Ground-state bootstrap of a Fermi–Pasta–Ulam–Tsingou chain with fixed ends

On the whole of ℝ³, with ħ = 1, H = ½(p_x² + p_y² + p_z²) + V and
  V = −[x² + (y − x)² + (z − y)² + z²] + [x³ + (y − x)³ + (z − y)³ − z³] + 0.5[x⁴ + (y − x)⁴ + (z − y)⁴ + z⁴].
Bound the ground energy E₀ on both sides.

Bounds, including derived ones, are rounded outwards (lower ones down, upper ones up). Widths, growth factors and percentages come from the printed numbers.

Expanded, V = x⁴ − 2x³y + 3x²y² − 2xy³ + y⁴ − 2y³z + 3y²z² − 2yz³ + z⁴ + 3x²y − 3xy² + 3y²z − 3yz² − 2x² + 2xy − 2y² + 2yz − 2z². The ground state is invariant under (x, y, z) → (−z, −y, −x). The partial derivatives of V are
  V_x = 4x³ − 6x²y + 6xy² − 2y³ + 6xy − 3y² − 4x + 2y
  V_y = −2x³ + 6x²y − 6xy² + 4y³ − 6y²z + 6yz² − 2z³ + 3x² − 6xy + 6yz − 3z² + 2x − 4y + 2z
  V_z = −2y³ + 6y²z − 6yz² + 4z³ + 3y² − 6yz + 2y − 4z
Stationarity, ⟨[H, O]⟩ = 0, gives
  O = xp_x: ⟨p_x²⟩ = 4⟨x⁴⟩ − 6⟨x³y⟩ + 6⟨x²y²⟩ − 2⟨xy³⟩ + 6⟨x²y⟩ − 3⟨xy²⟩ − 4⟨x²⟩ + 2⟨xy⟩
  O = yp_y: ⟨p_y²⟩ = −2⟨x³y⟩ + 6⟨x²y²⟩ − 6⟨xy³⟩ + 4⟨y⁴⟩ − 6⟨y³z⟩ + 6⟨y²z²⟩ − 2⟨yz³⟩ + 3⟨x²y⟩ − 6⟨xy²⟩ + 6⟨y²z⟩ − 3⟨yz²⟩ + 2⟨xy⟩ − 4⟨y²⟩ + 2⟨yz⟩
  O = p_x: 4⟨x³⟩ − 6⟨x²y⟩ + 6⟨xy²⟩ − 2⟨y³⟩ + 6⟨xy⟩ − 3⟨y²⟩ − 4⟨x⟩ + 2⟨y⟩ = 0
  O = xp_y − yp_x: −2⟨x⁴⟩ + 2⟨x³y⟩ − 2⟨xy³⟩ − 6⟨xy²z⟩ + 6⟨xyz²⟩ − 2⟨xz³⟩ + 2⟨y⁴⟩ + 3⟨x³⟩ − 6⟨x²y⟩ − 6⟨xy²⟩ + 6⟨xyz⟩ − 3⟨xz²⟩ + 3⟨y³⟩ + 2⟨x²⟩ + 2⟨xz⟩ − 2⟨y²⟩ = 0
  O = yp_z − zp_y: 2⟨x³z⟩ − 6⟨x²yz⟩ + 6⟨xy²z⟩ − 2⟨y⁴⟩ + 2⟨y³z⟩ − 2⟨yz³⟩ + 2⟨z⁴⟩ − 3⟨x²z⟩ + 6⟨xyz⟩ + 3⟨y³⟩ − 6⟨y²z⟩ − 6⟨yz²⟩ + 3⟨z³⟩ − 2⟨xz⟩ + 2⟨y²⟩ − 2⟨z²⟩ = 0
So E₀ = ⟨ε⟩, with ε = 3x⁴ − 6x³y + 9x²y² − 6xy³ + 3y⁴ − 6y³z + 9y²z² − 6yz³ + 3z⁴ + 7.5x²y − 7.5xy² + 7.5y²z − 7.5yz² − 4x² + 4xy − 4y² + 4yz − 4z².

Every state has ⟨O†O⟩ ≥ 0, and the ground state also has ⟨O†[H, O]⟩ ≥ 0, as O cannot lower its energy. For O = ∂_x + W, with a polynomial W, these are ⟨P⟩ ≥ 0 and ⟨N⟩ ≥ 0, where
  P = xV_x + W² − W_x, N = ½V_xx − 2WV_x + 0.5|∇W|², and likewise in the other variables.

From below:
  O = ∂_x − 0.6 + 1.3x − 0.4y − 0.1z + 0.5x² + 0.7xy + 0.1xz − 0.4y² + 0.1yz − 0.1z²: P₁ = 4.25x⁴ − 5.3x³y + 0.1x³z + 6.09x²y² + 0.24x²yz − 0.09x²z² − 2.56xy³ + 0.06xy²z − 0.12xyz² − 0.02xz³ + 0.16y⁴ − 0.08y³z + 0.09y²z² − 0.02yz³ + 0.01z⁴ + 1.3x³ + 7.42x²y + 0.16x²z − 4.6xy² + 0.04xyz − 0.28xz² + 0.32y³ + 0.06yz² + 0.02z³ − 2.91x² + 0.12xy − 0.38xz + 0.64y² − 0.04yz + 0.13z² − 2.56x − 0.22y + 0.02z − 0.94
  O = ∂_y − 0.5x + 1.4y − 0.5z + 0.9x² − 1.3xy + 1.3yz − 0.9z²: P₂ = 0.81x⁴ − 4.34x³y + 7.69x²y² + 2.34x²yz − 1.62x²z² − 6xy³ − 3.38xy²z + 2.34xyz² + 4y⁴ − 6y³z + 7.69y²z² − 4.34yz³ + 0.81z⁴ − 0.9x³ + 6.82x²y − 0.9x²z − 9.64xy² + 0.9xz² + 9.64y²z − 6.82yz² + 0.9z³ + 0.25x² + 0.6xy + 0.5xz − 2.04y² + 0.6yz + 0.25z² + 1.3x − 1.3z − 1.4
  O = ∂_z + 0.6 − 0.1x − 0.4y + 1.3z + 0.1x² − 0.1xy − 0.1xz + 0.4y² − 0.7yz − 0.5z²: P₃ = 0.01x⁴ − 0.02x³y − 0.02x³z + 0.09x²y² − 0.12x²yz − 0.09x²z² − 0.08xy³ + 0.06xy²z + 0.24xyz² + 0.1xz³ + 0.16y⁴ − 2.56y³z + 6.09y²z² − 5.3yz³ + 4.25z⁴ − 0.02x³ − 0.06x²y + 0.28x²z − 0.04xyz − 0.16xz² − 0.32y³ + 4.6y²z − 7.42yz² − 1.3z³ + 0.13x² − 0.04xy − 0.38xz + 0.64y² + 0.12yz − 2.91z² − 0.02x + 0.22y + 2.56z − 0.94
  ε − 0.5P₁ − 0.5P₂ − 0.5P₃ = 0.465x⁴ − 1.17x³y − 0.04x³z + 2.065x²y² − 1.23x²yz + 0.9x²z² − 1.68xy³ + 1.63xy²z − 1.23xyz² − 0.04xz³ + 0.84y⁴ − 1.68y³z + 2.065y²z² − 1.17yz³ + 0.465z⁴ − 0.19x³ + 0.41x²y + 0.23x²z − 0.38xy² − 0.23xz² + 0.38y²z − 0.41yz² + 0.19z³ − 2.735x² + 3.66xy + 0.13xz − 3.62y² + 3.66yz − 2.735z² + 0.64x − 0.64z + 1.64
This is −2.9 plus a sum of squares, whose exact Gram matrix has size 9.
Hence E₀ ≥ −2.9.

From above:
  O = ∂_x + 2.8x + 0.1z: N₄ = −22.4x⁴ + 33.6x³y − 0.8x³z − 33.6x²y² + 1.2x²yz + 11.2xy³ − 1.2xy²z + 0.4y³z − 33.6x²y + 16.8xy² − 1.2xyz + 0.6y²z + 28.4x² − 17.2xy + 0.8xz + 3y² − 0.4yz + 3y + 1.925
  O = ∂_y + 4.3y: N₅ = 17.2x³y − 51.6x²y² + 51.6xy³ − 34.4y⁴ + 51.6y³z − 51.6y²z² + 17.2yz³ − 25.8x²y + 51.6xy² − 51.6y²z + 25.8yz² + 3x² − 23.2xy + 40.4y² − 23.2yz + 3z² − 3x + 3z + 7.245
  O = ∂_z + 0.1x + 2.8z: N₆ = 0.4xy³ − 1.2xy²z + 1.2xyz² − 0.8xz³ + 11.2y³z − 33.6y²z² + 33.6yz³ − 22.4z⁴ − 0.6xy² + 1.2xyz − 16.8y²z + 33.6yz² − 0.4xy + 0.8xz + 3y² − 17.2yz + 28.4z² − 3y + 1.925
  −ε − 0.143N₄ − 0.0929N₅ − 0.143N₆ − 0.05V_x + 0.05V_z = 0.2032x⁴ − 0.40268x³y + 0.1144x³z + 0.59844x²y² − 0.1716x²yz − 0.45244xy³ + 0.3432xy²z − 0.1716xyz² + 0.1144xz³ + 0.19576y⁴ − 0.45244y³z + 0.59844y²z² − 0.40268yz³ + 0.2032z⁴ − 0.2x³ + 0.00162x²y + 0.08976xy² − 0.08976y²z − 0.00162yz² + 0.2z³ − 0.3399x² + 0.37208xy − 0.2288xz − 0.31116y² + 0.37208yz − 0.3399z² + 0.4787x − 0.4787z − 1.2236105
This is −2.1 plus a sum of squares, whose exact Gram matrix has size 10.
Hence E₀ ≤ 2.1.

Give weight 1 to x, y and z and weight 2 to each momentum. Both conditions, for all O up to a total weight, and stationarity, for products of two such O, form a semidefinite program in the moments. Its least and greatest ⟨H⟩ bound E₀, and its duals are checked exactly. The width between the bounds is relative to the zero-point energy, E₀ − min V ≈ 3.88.

constraints | free moments | lower | upper | width | seconds
⟨V⟩ with position moments only | 18 | −4.5001 | none | — | 0.02
weight 2, without ⟨O†[H, O]⟩ ≥ 0 | 16 | −2.52 | none | — | 0.02
weight 2 (13 operators) | 24 | −2.52 | 1.30 | 0.98 | 0.05
weight 3 (32 operators) | 68 | −0.59 | 0.59 | 0.30 | 0.3
weight 4 (71 operators) | 135 | −0.303 | 0.12 | 0.11 | 4
weight 5 (140 operators) | 274 | −0.28915 | −0.203 | 0.022 | 62

Trial states give E₀ ≤ 0.02 (Hartree product) and E₀ ≤ −0.28864 (24 oscillator states a variable). The bootstrap's upper bound passes the first at weight 5.

With constraints left out at weight 3, each bound's distance from the opposite end of the best interval, [−0.28915, −0.28864], grows by the factor in brackets:

restriction | lower | upper
momenta appear in no product | −0.99 (×2.3) | 1.20 (×1.7)
no O above weight 2 mixes variables | −1.64 (×4.5) | 0.85 (×1.3)
no O above weight 2 mixes three variables | −0.59 (×1.0) | 0.59 (×1.0)
⟨O†O⟩ only to weight 2 | −2.52 (×7.4) | 0.77 (×1.2)
no O of weight 3 acts on x or z | −2.34 (×6.8) | 1.25 (×1.8)

The same constraints bound other means. The further columns are uncertified.

mean of | certified at weight 3 | a loose optimum at weight 2, without ⟨O†[H, O]⟩ ≥ 0 | Hartree product state
x | [−0.5, 0.6] | 0.12 | 0.55
x² | [0.4, 1.7] | 1.35 | 0.53
y² | [0.4, 1.9] | 1.78 | 0.62
xy | [0.02, 1.3] | 0.74 | 0 within 10⁻⁴
xz | [−0.4, 1.1] | 0.34 | −0.30
x⁴ | [0.5, 4.9] | 2.76 | 0.58
p_x² | [0.66, 1.48] | 0.71 | 1.16

The covariance of x and y is in [0.02, 1.3], so they are correlated. The variance of y is at least 0.4, so the dipole sum rule makes its polarizability at least 4 × 0.4² ≥ 0.640. A Gaussian with variances 0.23, 0.46 and 0.23, centred at (0.53, 0, −0.53), gives E₀ ≤ 0.228, above the best upper bound by 13% of the zero-point energy.